What an optimal T2′ certificate looks like

Example 1: N-methylacetamide, in STO-3G

N-methylacetamide (C₃H₇NO, SMILES CNC(C)=O, with its heavy atoms numbered from the left). Its nuclei are fixed at these points, in Å:
C1 0.119 −1.952 0
N 0.624 −0.601 0
C3 −0.187 0.484 0
C4 0.568 1.798 0
O −1.396 0.402 0
H6 0.45 −2.491 0.89
H7 −0.968 −1.889 0
H8 0.45 −2.491 −0.89
H9 1.623 −0.474 0
H10 1.197 1.869 0.885
H11 −0.144 2.618 0
H12 1.197 1.869 −0.885
We keep 30 electrons in 27 localized RHF/STO-3G orbitals, and freeze 10 core electrons. Filled in Hartree–Fock: 1 = σ(C1–N), 2 = σ(C1–H6), 3 = σ(C1–H7), 4 = σ(C1–H8), 5 = pz(N), 6 = σ(N–C3), 7 = σ(N–H9), 8 = σ(C3–C4), 9 = σ(C3–O), 10 = πz(C3–O), 11 = σ(C4–H10), 12 = σ(C4–H11), 13 = σ(C4–H12), 14 = sp(O), 15 = p(O). Empty: 16 = σ*(C1–N), 17 = σ*(C1–H6), 18 = σ*(C1–H7), 19 = σ*(C1–H8), 20 = σ*(N–C3), 21 = σ*(N–H9), 22 = σ*(C3–C4), 23 = σ*(C3–O), 24 = πz*(C3–O), 25 = σ*(C4–H10), 26 = σ*(C4–H11), 27 = σ*(C4–H12).

H is the Hamiltonian in these orbitals, defined by its integrals rounded to doubles, and E₀ is its lowest singlet energy, in this finite basis and not the continuum. Energies are in millihartree, measured from the Hartree–Fock energy, rounded to −243.85342 hartree. Hartree–Fock means the solution that our iterations reach, which need not be the lowest. Bounds are proved, rounding errors included, and other numbers are only computed. The bounds are rounded outwards, and the windows between them come from the printed numbers. A solve can stop short of its optimum, usually by under 0.1 millihartree, so two solves of the same program can differ slightly.

A lower bound L comes from a semidefinite program that writes H − L as a sum of squares, plus terms that vanish at this electron number and spin. The P, Q and G conditions supply the squares O†O in which O is a sum of terms a_p a_q (P), of terms a†_p a†_q (Q), or of terms a†_p a_q and a constant (G). The T2′ condition supplies (C + u)†(C + u) + (C + v)(C + v)†, whose three-body parts cancel. Here C is a sum of cubic terms a†_p a_q a_r, and u and v are sums of single annihilators. We use the doublet part of T2′, in which C has spin ½ and is a sum of terms E_pq a_r, where E_pq = a†_p↑ a_q↑ + a†_p↓ a_q↓. The dual program minimizes the energy over one- and two-electron density matrices that give the vanishing terms a zero mean and no allowed square a negative one. No real state need have these relaxed density matrices. A square's mean is a quadratic form in its coefficients, so each condition says that this form's matrix has no negative eigenvalue. To write it, we normal-order the terms with respect to Hartree–Fock, and count distinct products of spin-orbital operators as orthonormal.

An upper bound comes from a trial state, for which we try two or more choices of orbitals and starting point, suggested by a rough solve with T2′, and keep the most promising. Apart from the bound, we compute the state's second-order perturbation correction, from a random sample of its terms if there are too many to sum. After the rough solve, each solve starts near the trial state's density matrices or from an earlier solution, so a relaxed value that hardly affects the lower bound can stay too close to the trial state's.

A selected-CI trial state of about 500,000 determinants in localized orbitals gives E₀ ≤ −322.8, and second-order perturbation theory would lower its energy by 2.6. P, Q and G give E₀ ≥ −443.1, so the window between the bounds is 120.3 wide. Adding T2′ gives E₀ ≥ −329.2, a window of 6.4.

Where the energy is. The pair energy of two occupied orbitals is the mean of the terms of H that move an electron from each into the empty orbitals.
pair (a selection) | in the trial state | relaxed, with P, Q and G | relaxed, with T2′ too
1,1: σ(C1–N), σ(C1–N) | −13.0 | −17.2 | −13.2
2,2: σ(C1–H6), σ(C1–H6) | −15.3 | −19.3 | −15.5
3,3: σ(C1–H7), σ(C1–H7) | −15.3 | −19.2 | −15.4
6,6: σ(N–C3), σ(N–C3) | −9.6 | −14.8 | −9.8
7,7: σ(N–H9), σ(N–H9) | −14.5 | −18.2 | −14.7
8,8: σ(C3–C4), σ(C3–C4) | −12.8 | −18.7 | −13.0
9,10: σ(C3–O), πz(C3–O) | −21.9 | −24.0 | −22.2
10,10: πz(C3–O), πz(C3–O) | −29.1 | −30.9 | −29.1
10,15: πz(C3–O), p(O) | −9.5 | −13.3 | −9.9
11,11: σ(C4–H10), σ(C4–H10) | −15.1 | −18.9 | −15.2
12,12: σ(C4–H11), σ(C4–H11) | −15.2 | −19.0 | −15.3

Where the slack is. The certificate isn't unique, since a conserved quantity such as N̂ times an annihilator can be moved between C and u and v. We move all of those out of C, which makes its coefficients traceless. A block's weight is the sum of its squared coefficients, its rank counts its orthogonal squares that weigh over 1 millihartree, and its slack is the mean of its squares in the trial state. The slacks add up to the window, apart from rounding. A spin multiplet of squares counts once in the rank, and in full in the weight. With T2′, the ranks can depend on how many squares our solver starts with, and need not be what the optimum requires. With P, Q and G alone:
block | rank | weight | slack
singlet P | 41 | 1500 | 4.14
triplet P | 11 | 860 | 1.61
singlet Q | 87 | 6700 | 12.11
triplet Q | 42 | 8100 | 10.25
singlet G | 158 | 31000 | 71.80
triplet G | 91 | 11000 | 20.24
With T2′:
block | rank | weight | slack
singlet P | 14 | 1200 | 0.12
triplet P | 0 | under 1 | 0.00
singlet Q | 21 | 3300 | 0.16
triplet Q | 1 | 150 | 0.00
singlet G | 16 | 2500 | 0.81
triplet G | 8 | 210 | 0.01
T2′ | 27 | 31000 | 5.11

Dressed annihilators. The Hartree–Fock state is annihilated by a_s if s is empty and by a†_s if s is filled. So call a_s the leading term of s, in u if s is empty and in v if it is filled. Let Z be the Gram matrix of the T2′ squares' coefficients, shared equally between the two spins, and let W be its block on the leading terms. Column s of Z W⁻¹ defines a square τ_s with the coefficient 1 on the leading term of s and 0 on the other leading terms. With no repulsion, W could be f − μ on the empty orbitals and μ − f on the filled ones, for the Fock matrix f and a Fermi level μ. The table compares them. It then gives, in thousandths, the trial state's mean of the leading term's square alone (n_s or 1 − n_s, for one spin), its mean of τ_s, and the mean of τ_s at the relaxed density matrices of P, Q and G, where a negative value is a violation. We start the solver with each W_ss near |f_ss − μ|. We stop it once the bound has settled, so a W_ss that hardly affects the bound can still be well off its optimal value.
orbital | f_ss | W_ss | leading term alone | τ_s | τ_s, relaxed
1 σ(C1–N) | −785 | 591 | 11.1 | 0.24 | −7.2
2 σ(C1–H6) | −638 | 507 | 10.8 | 0.15 | −4.2
3 σ(C1–H7) | −633 | 501 | 10.9 | 0.14 | −4.1
4 σ(C1–H8) | −638 | 507 | 10.8 | 0.15 | −4.2
5 pz(N) | −385 | 187 | 11.7 | 0.87 | −13.1
6 σ(N–C3) | −876 | 658 | 9.2 | 0.24 | −6.2
7 σ(N–H9) | −784 | 607 | 10.1 | 0.15 | −4.3
8 σ(C3–C4) | −704 | 512 | 11.5 | 0.32 | −9.6
9 σ(C3–O) | −1046 | 803 | 9.4 | 0.22 | −2.2
10 πz(C3–O) | −408 | 234 | 39.6 | 0.61 | −6.8
11 σ(C4–H10) | −641 | 511 | 10.9 | 0.14 | −4.5
12 σ(C4–H11) | −630 | 503 | 10.8 | 0.13 | −4.1
13 σ(C4–H12) | −641 | 511 | 10.9 | 0.14 | −4.5
14 sp(O) | −754 | 519 | 2.7 | 0.18 | −1.0
15 p(O) | −371 | 146 | 7.3 | 0.46 | −0.8
16 σ*(C1–N) | 692 | 375 | 12.2 | 0.35 | −8.6
17 σ*(C1–H6) | 708 | 453 | 11.0 | 0.15 | −4.3
18 σ*(C1–H7) | 715 | 454 | 10.9 | 0.16 | −4.3
19 σ*(C1–H8) | 708 | 453 | 11.0 | 0.15 | −4.4
20 σ*(N–C3) | 834 | 519 | 13.3 | 0.36 | −12.6
21 σ*(N–H9) | 688 | 395 | 11.0 | 0.23 | −5.5
22 σ*(C3–C4) | 710 | 425 | 13.6 | 0.38 | −10.6
23 σ*(C3–O) | 987 | 647 | 12.0 | 0.25 | −6.6
24 πz*(C3–O) | 368 | 134 | 49.7 | 1.20 | −11.0
25 σ*(C4–H10) | 706 | 454 | 11.1 | 0.16 | −3.1
26 σ*(C4–H11) | 718 | 466 | 10.8 | 0.14 | −3.6
27 σ*(C4–H12) | 706 | 454 | 11.1 | 0.16 | −3.1

Off the diagonal:
orbitals (a selection) | f_st | W_st
9,14 (occupied) | −341 | 309
6,7 (occupied) | −159 | 137
1,6 (occupied) | −156 | 134
1,7 (occupied) | −152 | 134
21,23 (empty) | 66 | 58
16,23 (empty) | 65 | 58
22,23 (empty) | −65 | −58
24,25 (empty) | −63 | −52

Double excitations. If the state has the amplitude t on the excitation i↑ j↓ → a↑ b↓, then to first order τ_a needs the term −t E_bj a_i and τ_i the term t E_jb a_a, in order to vanish on it. First-order perturbation theory with the diagonal of f gives t = −(ai|bj)/Δ, where Δ = f_aa + f_bb − f_ii − f_jj. The trial state's counterpart is ⟨a†_a↑ a†_b↓ a_j↓ a_i↑⟩.
i,j → a,b (a selection) | (ai|bj) | Δ | first-order t | trial state | coefficient in τ_a | in τ_i
1,1 → 16,16: σ(C1–N), σ(C1–N) → σ*(C1–N), σ*(C1–N) | 160 | 2954 | −0.054 | −0.076 | 0.066 | −0.073
4,4 → 19,19: σ(C1–H8), σ(C1–H8) → σ*(C1–H8), σ*(C1–H8) | 162 | 2692 | −0.060 | −0.090 | 0.069 | −0.078
5,5 → 24,24: pz(N), pz(N) → πz*(C3–O), πz*(C3–O) | 60 | 1506 | −0.040 | −0.044 | 0.047 | −0.061
5,10 → 24,24: pz(N), πz(C3–O) → πz*(C3–O), πz*(C3–O) | −13 | 1529 | 0.009 | 0.030 | −0.028 | 0.038
6,5 → 20,24: σ(N–C3), pz(N) → σ*(N–C3), πz*(C3–O) | −69 | 2463 | 0.028 | 0.035 | −0.029 | 0.037
6,6 → 20,20: σ(N–C3), σ(N–C3) → σ*(N–C3), σ*(N–C3) | 149 | 3420 | −0.044 | −0.056 | 0.048 | −0.061
7,7 → 21,21: σ(N–H9), σ(N–H9) → σ*(N–H9), σ*(N–H9) | 168 | 2944 | −0.057 | −0.083 | 0.067 | −0.076
8,8 → 22,22: σ(C3–C4), σ(C3–C4) → σ*(C3–C4), σ*(C3–C4) | 149 | 2828 | −0.053 | −0.075 | 0.064 | −0.074
9,9 → 23,23: σ(C3–O), σ(C3–O) → σ*(C3–O), σ*(C3–O) | 162 | 4066 | −0.040 | −0.050 | 0.041 | −0.062
9,10 → 23,24: σ(C3–O), πz(C3–O) → σ*(C3–O), πz*(C3–O) | 132 | 2809 | −0.047 | −0.052 | 0.044 | −0.074
10,9 → 23,24: πz(C3–O), σ(C3–O) → σ*(C3–O), πz*(C3–O) | 29 | 2809 | −0.010 | −0.021 | 0.011 | −0.022
10,10 → 24,24: πz(C3–O), πz(C3–O) → πz*(C3–O), πz*(C3–O) | 179 | 1552 | −0.115 | −0.155 | 0.113 | −0.187
12,12 → 26,26: σ(C4–H11), σ(C4–H11) → σ*(C4–H11), σ*(C4–H11) | 163 | 2696 | −0.060 | −0.089 | 0.075 | −0.073
14,14 → 24,24: sp(O), sp(O) → πz*(C3–O), πz*(C3–O) | 59 | 2244 | −0.026 | −0.024 | 0.022 | −0.033
15,10 → 20,24: p(O), πz(C3–O) → σ*(N–C3), πz*(C3–O) | 53 | 1981 | −0.027 | −0.027 | 0.032 | −0.032
15,10 → 22,24: p(O), πz(C3–O) → σ*(C3–C4), πz*(C3–O) | 47 | 1857 | −0.025 | −0.024 | 0.028 | −0.028

Other terms. These are the largest coefficients of E_pq a_r in some of the τ_s. Before each we give the integral (sr|pq), to which its product with a†_s contributes.

τ_10, led by πz(C3–O):
p,q,r | (sr|pq) | coefficient
14,14,24: sp(O), sp(O), πz*(C3–O) | −226 | 0.24
10,24,24: πz(C3–O), πz*(C3–O), πz*(C3–O) | 179 | −0.19
15,15,24: p(O), p(O), πz*(C3–O) | −181 | 0.17
14,24,14: sp(O), πz*(C3–O), sp(O) | −66 | 0.11
10,10,10: πz(C3–O), πz(C3–O), πz(C3–O) | 614 | −0.11
6,6,24: σ(N–C3), σ(N–C3), πz*(C3–O) | 102 | −0.10
23,23,10: σ*(C3–O), σ*(C3–O), πz(C3–O) | 613 | −0.10
10,24,10: πz(C3–O), πz*(C3–O), πz(C3–O) | −94 | 0.09

τ_16, led by σ*(C1–N):
p,q,r | (sr|pq) | coefficient
4,4,16: σ(C1–H8), σ(C1–H8), σ*(C1–N) | 435 | 0.13
2,2,16: σ(C1–H6), σ(C1–H6), σ*(C1–N) | 435 | 0.13
3,3,16: σ(C1–H7), σ(C1–H7), σ*(C1–N) | 441 | 0.13
19,19,16: σ*(C1–H8), σ*(C1–H8), σ*(C1–N) | 449 | 0.13
17,17,16: σ*(C1–H6), σ*(C1–H6), σ*(C1–N) | 449 | 0.13
18,18,16: σ*(C1–H7), σ*(C1–H7), σ*(C1–N) | 447 | 0.13
1,1,16: σ(C1–N), σ(C1–N), σ*(C1–N) | 673 | 0.11
5,5,1: pz(N), pz(N), σ(C1–N) | −146 | −0.08

τ_23, led by σ*(C3–O):
p,q,r | (sr|pq) | coefficient
9,9,23: σ(C3–O), σ(C3–O), σ*(C3–O) | 749 | 0.11
14,14,14: sp(O), sp(O), sp(O) | 94 | 0.09
14,14,9: sp(O), sp(O), σ(C3–O) | −165 | −0.07
15,15,9: p(O), p(O), σ(C3–O) | −168 | −0.06
15,15,23: p(O), p(O), σ*(C3–O) | 639 | 0.06
10,24,9: πz(C3–O), πz*(C3–O), σ(C3–O) | 132 | 0.05
23,23,23: σ*(C3–O), σ*(C3–O), σ*(C3–O) | 728 | 0.05
10,9,24: πz(C3–O), σ(C3–O), πz*(C3–O) | 52 | 0.05

How the squares rebuild H. The term a†_s↑ a†_p↓ a_q↓ a_r↑ has the coefficient (sr|pq) in H. The T2′ squares supply it through products of a cubic term with a single operator from u or v, which can carry any of the four indices, and through products of two cubic terms. Up to rounding, the parts in each row add up to the integral.
integral (a selection) | value | single s | single r | single p | single q | two cubic terms | P | Q and G
(7,21|7,21) | 168 | 43 | 27 | 43 | 27 | −15 | 9 | 33
(9,10|14,24) | −38 | −15 | 0 | −14 | −2 | 0 | 0 | −8
(9,10|23,24) | 52 | 7 | 5 | 22 | 11 | 6 | 0 | 1
(9,15|23,15) | −37 | −1 | −2 | −18 | −2 | 2 | 0 | −15
(10,14|10,14) | 79 | 3 | 13 | 3 | 13 | −11 | 0 | 58
(10,24|10,24) | 179 | 44 | 14 | 44 | 14 | 42 | 0 | 21
(14,15|14,15) | 128 | 1 | 3 | 1 | 3 | −2 | 0 | 120
(23,24|23,24) | 44 | 17 | 2 | 17 | 2 | 4 | 2 | 1

Example 2: thymine with its H10–C1–C2–C3 dihedral at 90°, in STO-3G

The definitions and methods carry over from above, with every symbol now referring to this example.

Thymine (C₅H₆N₂O₂, SMILES Cc1c[nH]c(=O)[nH]c1=O, with its heavy atoms numbered from the left), turned about its C1–C2 bond so that the dihedral H10–C1–C2–C3 is 90° (from 121°). Its nuclei are fixed at these points, in Å:
C1 0.218 0.631 −2.626
C2 0.219 0.402 −1.151
C3 1.009 1.067 −0.29
N4 0.985 0.832 1.058
C5 0.157 −0.098 1.648
O6 0.144 −0.297 2.837
N7 −0.642 −0.767 0.753
C8 −0.7 −0.61 −0.63
O9 −1.463 −1.278 −1.288
H10 0.942 −0.028 −3.101
H11 0.527 1.653 −2.84
H12 −0.767 0.454 −3.049
H13 1.706 1.824 −0.62
H14 1.59 1.347 1.681
H15 −1.266 −1.461 1.151
We keep 48 electrons in 42 localized RHF/STO-3G orbitals, and freeze 18 core electrons. Filled in Hartree–Fock: 1 = σ(C1–C2), 2 = σ(C1–H10), 3 = σ(C1–H11), 4 = σ(C1–H12), 5 = σ(C2–C3), 6 = π(C2–C3), 7 = σ(C2–C8), 8 = σ(C3–N4), 9 = σ(C3–H13), 10 = p(N4), 11 = σ(N4–C5), 12 = σ(N4–H14), 13 = σ(C5–O6), 14 = π(C5–O6), 15 = σ(C5–N7), 16 = sp(O6), 17 = p(O6), 18 = p(N7), 19 = σ(N7–C8), 20 = σ(N7–H15), 21 = σ(C8–O9), 22 = π(C8–O9), 23 = sp(O9), 24 = p(O9). Empty: 25 = σ*(C1–C2), 26 = σ*(C1–H10), 27 = σ*(C1–H11), 28 = σ*(C1–H12), 29 = σ*(C2–C3), 30 = π*(C2–C3), 31 = σ*(C2–C8), 32 = σ*(C3–N4), 33 = σ*(C3–H13), 34 = σ*(N4–C5), 35 = σ*(N4–H14), 36 = σ*(C5–O6), 37 = π*(C5–O6), 38 = σ*(C5–N7), 39 = σ*(N7–C8), 40 = σ*(N7–H15), 41 = σ*(C8–O9), 42 = π*(C8–O9).

Energies are in millihartree, measured from the Hartree–Fock energy, rounded to −445.65895 hartree.

A selected-CI trial state of about 1 million determinants in localized orbitals gives E₀ ≤ −554.7, and second-order perturbation theory would lower its energy by 20.8. P, Q and G give E₀ ≥ −824.8, so the window between the bounds is 270.1 wide. Adding T2′ gives E₀ ≥ −587.7, a window of 33.0.

Where the energy is.
pair (a selection) | in the trial state | relaxed, with P, Q and G | relaxed, with T2′ too
3,3: σ(C1–H11), σ(C1–H11) | −14.9 | −19.1 | −15.4
4,4: σ(C1–H12), σ(C1–H12) | −14.7 | −19.1 | −15.3
5,6: σ(C2–C3), π(C2–C3) | −17.4 | −22.4 | −18.3
6,6: π(C2–C3), π(C2–C3) | −26.3 | −29.7 | −26.6
9,9: σ(C3–H13), σ(C3–H13) | −14.3 | −19.6 | −14.9
13,14: σ(C5–O6), π(C5–O6) | −20.2 | −23.0 | −21.1
14,14: π(C5–O6), π(C5–O6) | −24.9 | −27.3 | −24.9
21,22: σ(C8–O9), π(C8–O9) | −20.9 | −23.6 | −21.7
22,22: π(C8–O9), π(C8–O9) | −29.3 | −31.3 | −29.2

Where the slack is. With P, Q and G alone:
block | rank | weight | slack
singlet P | 79 | 2500 | 9.99
triplet P | 28 | 2200 | 4.40
singlet Q | 185 | 12000 | 26.78
triplet Q | 103 | 12000 | 16.82
singlet G | 352 | 51000 | 168.63
triplet G | 197 | 17000 | 43.36
With T2′:
block | rank | weight | slack
singlet P | 13 | 1100 | 0.25
triplet P | 0 | under 1 | 0.00
singlet Q | 40 | 5800 | 0.76
triplet Q | 7 | 510 | 0.02
singlet G | 25 | 4600 | 4.52
triplet G | 11 | 280 | 0.01
T2′ | 42 | 49000 | 27.29

Dressed annihilators.
orbital | f_ss | W_ss | leading term alone | τ_s | τ_s, relaxed
1 σ(C1–C2) | −690 | 477 | 10.3 | 0.78 | −10.2
2 σ(C1–H10) | −625 | 462 | 10.4 | 0.41 | −4.7
3 σ(C1–H11) | −628 | 461 | 10.2 | 0.36 | −4.2
4 σ(C1–H12) | −626 | 458 | 10.1 | 0.38 | −4.3
5 σ(C2–C3) | −823 | 574 | 9.1 | 0.73 | −8.0
6 π(C2–C3) | −375 | 190 | 42.3 | 2.60 | −20.5
7 σ(C2–C8) | −752 | 505 | 9.8 | 0.99 | −10.5
8 σ(C3–N4) | −900 | 639 | 8.9 | 0.69 | −7.1
9 σ(C3–H13) | −694 | 495 | 9.9 | 0.48 | −6.2
10 p(N4) | −443 | 212 | 11.4 | 2.39 | −18.6
11 σ(N4–C5) | −906 | 639 | 8.7 | 0.77 | −7.3
12 σ(N4–H14) | −820 | 600 | 9.5 | 0.46 | −5.1
13 σ(C5–O6) | −1079 | 791 | 8.7 | 0.70 | −2.3
14 π(C5–O6) | −433 | 212 | 32.9 | 1.88 | −6.6
15 σ(C5–N7) | −905 | 639 | 8.7 | 0.77 | −7.0
16 sp(O6) | −769 | 499 | 2.3 | 0.55 | −0.9
17 p(O6) | −393 | 125 | 7.0 | 1.34 | −0.3
18 p(N7) | −429 | 195 | 11.8 | 2.27 | −16.0
19 σ(N7–C8) | −873 | 612 | 8.9 | 0.81 | −6.9
20 σ(N7–H15) | −793 | 575 | 9.7 | 0.48 | −5.0
21 σ(C8–O9) | −1070 | 784 | 8.6 | 0.68 | −2.3
22 π(C8–O9) | −423 | 210 | 40.2 | 2.10 | −10.2
23 sp(O9) | −770 | 495 | 2.4 | 0.53 | −0.9
24 p(O9) | −392 | 116 | 6.0 | 1.36 | 0.7
25 σ*(C1–C2) | 747 | 504 | 10.3 | 0.74 | −7.8
26 σ*(C1–H10) | 719 | 515 | 10.2 | 0.38 | −3.6
27 σ*(C1–H11) | 716 | 512 | 10.2 | 0.36 | −3.5
28 σ*(C1–H12) | 724 | 520 | 10.0 | 0.38 | −3.9
29 σ*(C2–C3) | 941 | 685 | 9.2 | 0.69 | −8.2
30 π*(C2–C3) | 318 | 152 | 48.6 | 3.80 | −1.4
31 σ*(C2–C8) | 792 | 546 | 11.0 | 1.09 | −13.3
32 σ*(C3–N4) | 758 | 499 | 10.0 | 1.00 | −11.1
33 σ*(C3–H13) | 700 | 495 | 9.7 | 0.52 | −5.4
34 σ*(N4–C5) | 757 | 506 | 12.2 | 1.10 | −14.0
35 σ*(N4–H14) | 645 | 411 | 9.8 | 0.54 | −4.9
36 σ*(C5–O6) | 967 | 687 | 10.9 | 0.65 | −6.8
37 π*(C5–O6) | 347 | 190 | 43.3 | 2.99 | −29.0
38 σ*(C5–N7) | 767 | 515 | 12.2 | 1.20 | −14.6
39 σ*(N7–C8) | 755 | 506 | 13.0 | 1.32 | −16.0
40 σ*(N7–H15) | 660 | 424 | 10.2 | 0.59 | −5.7
41 σ*(C8–O9) | 970 | 689 | 10.9 | 0.68 | −7.2
42 π*(C8–O9) | 352 | 184 | 46.1 | 3.19 | −18.9

Off the diagonal:
orbitals (a selection) | f_st | W_st
13,16 (occupied) | −342 | 314
21,23 (occupied) | −341 | 312
8,11 (occupied) | −161 | 137
15,20 (occupied) | −156 | 136
30,42 (empty) | −88 | −67
38,39 (empty) | 86 | 68
31,32 (empty) | −84 | −74
25,32 (empty) | −81 | −72

Double excitations.
i,j → a,b (a selection) | (ai|bj) | Δ | first-order t | trial state | coefficient in τ_a | in τ_i
1,1 → 25,25: σ(C1–C2), σ(C1–C2) → σ*(C1–C2), σ*(C1–C2) | 151 | 2874 | −0.053 | −0.073 | 0.066 | −0.064
2,2 → 26,26: σ(C1–H10), σ(C1–H10) → σ*(C1–H10), σ*(C1–H10) | 162 | 2688 | −0.060 | −0.088 | 0.076 | −0.071
3,3 → 27,27: σ(C1–H11), σ(C1–H11) → σ*(C1–H11), σ*(C1–H11) | 163 | 2688 | −0.061 | −0.088 | 0.077 | −0.073
4,4 → 28,28: σ(C1–H12), σ(C1–H12) → σ*(C1–H12), σ*(C1–H12) | 163 | 2700 | −0.060 | −0.087 | 0.075 | −0.072
5,5 → 29,29: σ(C2–C3), σ(C2–C3) → σ*(C2–C3), σ*(C2–C3) | 138 | 3528 | −0.039 | −0.049 | 0.047 | −0.048
5,6 → 29,30: σ(C2–C3), π(C2–C3) → σ*(C2–C3), π*(C2–C3) | 113 | 2457 | −0.046 | −0.049 | 0.052 | −0.055
6,6 → 30,30: π(C2–C3), π(C2–C3) → π*(C2–C3), π*(C2–C3) | 152 | 1386 | −0.110 | −0.163 | 0.144 | −0.174
7,7 → 31,31: σ(C2–C8), σ(C2–C8) → σ*(C2–C8), σ*(C2–C8) | 144 | 3088 | −0.047 | −0.063 | 0.057 | −0.063
8,8 → 32,32: σ(C3–N4), σ(C3–N4) → σ*(C3–N4), σ*(C3–N4) | 154 | 3316 | −0.046 | −0.060 | 0.054 | −0.062
9,9 → 33,33: σ(C3–H13), σ(C3–H13) → σ*(C3–H13), σ*(C3–H13) | 161 | 2788 | −0.058 | −0.083 | 0.069 | −0.069
11,11 → 34,34: σ(N4–C5), σ(N4–C5) → σ*(N4–C5), σ*(N4–C5) | 150 | 3326 | −0.045 | −0.058 | 0.050 | −0.063
12,12 → 35,35: σ(N4–H14), σ(N4–H14) → σ*(N4–H14), σ*(N4–H14) | 167 | 2930 | −0.057 | −0.081 | 0.066 | −0.074
13,14 → 36,37: σ(C5–O6), π(C5–O6) → σ*(C5–O6), π*(C5–O6) | 129 | 2826 | −0.046 | −0.049 | 0.040 | −0.073
14,14 → 37,37: π(C5–O6), π(C5–O6) → π*(C5–O6), π*(C5–O6) | 170 | 1560 | −0.109 | −0.140 | 0.086 | −0.177
15,15 → 38,38: σ(C5–N7), σ(C5–N7) → σ*(C5–N7), σ*(C5–N7) | 150 | 3344 | −0.045 | −0.058 | 0.050 | −0.062
19,19 → 39,39: σ(N7–C8), σ(N7–C8) → σ*(N7–C8), σ*(N7–C8) | 150 | 3256 | −0.046 | −0.059 | 0.052 | −0.064
20,20 → 40,40: σ(N7–H15), σ(N7–H15) → σ*(N7–H15), σ*(N7–H15) | 167 | 2906 | −0.057 | −0.081 | 0.066 | −0.075
21,22 → 41,42: σ(C8–O9), π(C8–O9) → σ*(C8–O9), π*(C8–O9) | 132 | 2815 | −0.047 | −0.050 | 0.044 | −0.074
22,22 → 42,42: π(C8–O9), π(C8–O9) → π*(C8–O9), π*(C8–O9) | 178 | 1550 | −0.115 | −0.155 | 0.098 | −0.189

Other terms.

τ_14, led by π(C5–O6):
p,q,r | (sr|pq) | coefficient
14,14,14: π(C5–O6), π(C5–O6), π(C5–O6) | 625 | −0.21
16,16,37: sp(O6), sp(O6), π*(C5–O6) | −222 | 0.20
36,36,14: σ*(C5–O6), σ*(C5–O6), π(C5–O6) | 618 | −0.20
13,13,14: σ(C5–O6), σ(C5–O6), π(C5–O6) | 639 | −0.20
17,17,14: p(O6), p(O6), π(C5–O6) | 624 | −0.18
14,37,37: π(C5–O6), π*(C5–O6), π*(C5–O6) | 170 | −0.18
16,16,14: sp(O6), sp(O6), π(C5–O6) | 622 | −0.18
14,37,14: π(C5–O6), π*(C5–O6), π(C5–O6) | −101 | 0.15

τ_38, led by σ*(C5–N7):
p,q,r | (sr|pq) | coefficient
15,15,38: σ(C5–N7), σ(C5–N7), σ*(C5–N7) | 683 | 0.13
17,17,17: p(O6), p(O6), p(O6) | 86 | 0.08
38,38,38: σ*(C5–N7), σ*(C5–N7), σ*(C5–N7) | 675 | 0.08
16,16,17: sp(O6), sp(O6), p(O6) | 94 | 0.07
18,18,15: p(N7), p(N7), σ(C5–N7) | −125 | −0.07
13,13,15: σ(C5–O6), σ(C5–O6), σ(C5–N7) | 91 | 0.06
18,18,38: p(N7), p(N7), σ*(C5–N7) | 532 | 0.06
36,36,15: σ*(C5–O6), σ*(C5–O6), σ(C5–N7) | 96 | 0.06

τ_39, led by σ*(N7–C8):
p,q,r | (sr|pq) | coefficient
19,19,39: σ(N7–C8), σ(N7–C8), σ*(N7–C8) | 675 | 0.13
24,24,24: p(O9), p(O9), p(O9) | −92 | −0.09
39,39,39: σ*(N7–C8), σ*(N7–C8), σ*(N7–C8) | 670 | 0.08
23,23,24: sp(O9), sp(O9), p(O9) | −99 | −0.08
18,18,19: p(N7), p(N7), σ(N7–C8) | 128 | 0.07
15,15,19: σ(C5–N7), σ(C5–N7), σ(N7–C8) | 113 | 0.06
21,21,19: σ(C8–O9), σ(C8–O9), σ(N7–C8) | −92 | −0.06
41,41,19: σ*(C8–O9), σ*(C8–O9), σ(N7–C8) | −98 | −0.06

How the squares rebuild H.
integral (a selection) | value | single s | single r | single p | single q | two cubic terms | P | Q and G
(13,14|36,37) | 51 | 4 | 3 | 23 | 15 | 5 | 0 | 2
(14,16|37,16) | −66 | 1 | −15 | −11 | −10 | 1 | 0 | −31
(14,37|14,37) | 170 | 36 | 17 | 36 | 17 | 34 | 0 | 31
(16,17|16,17) | 127 | 5 | 3 | 5 | 3 | −3 | 0 | 113
(21,22|41,42) | 52 | 7 | 3 | 21 | 14 | 4 | 0 | 2
(22,23|42,23) | −66 | 1 | −17 | −10 | −13 | 1 | 0 | −28
(22,42|22,42) | 178 | 39 | 18 | 39 | 18 | 36 | 0 | 27
(23,24|23,24) | 128 | 4 | 3 | 4 | 3 | −3 | 0 | 116
(41,42|41,42) | 44 | 16 | 3 | 16 | 3 | 3 | 2 | 1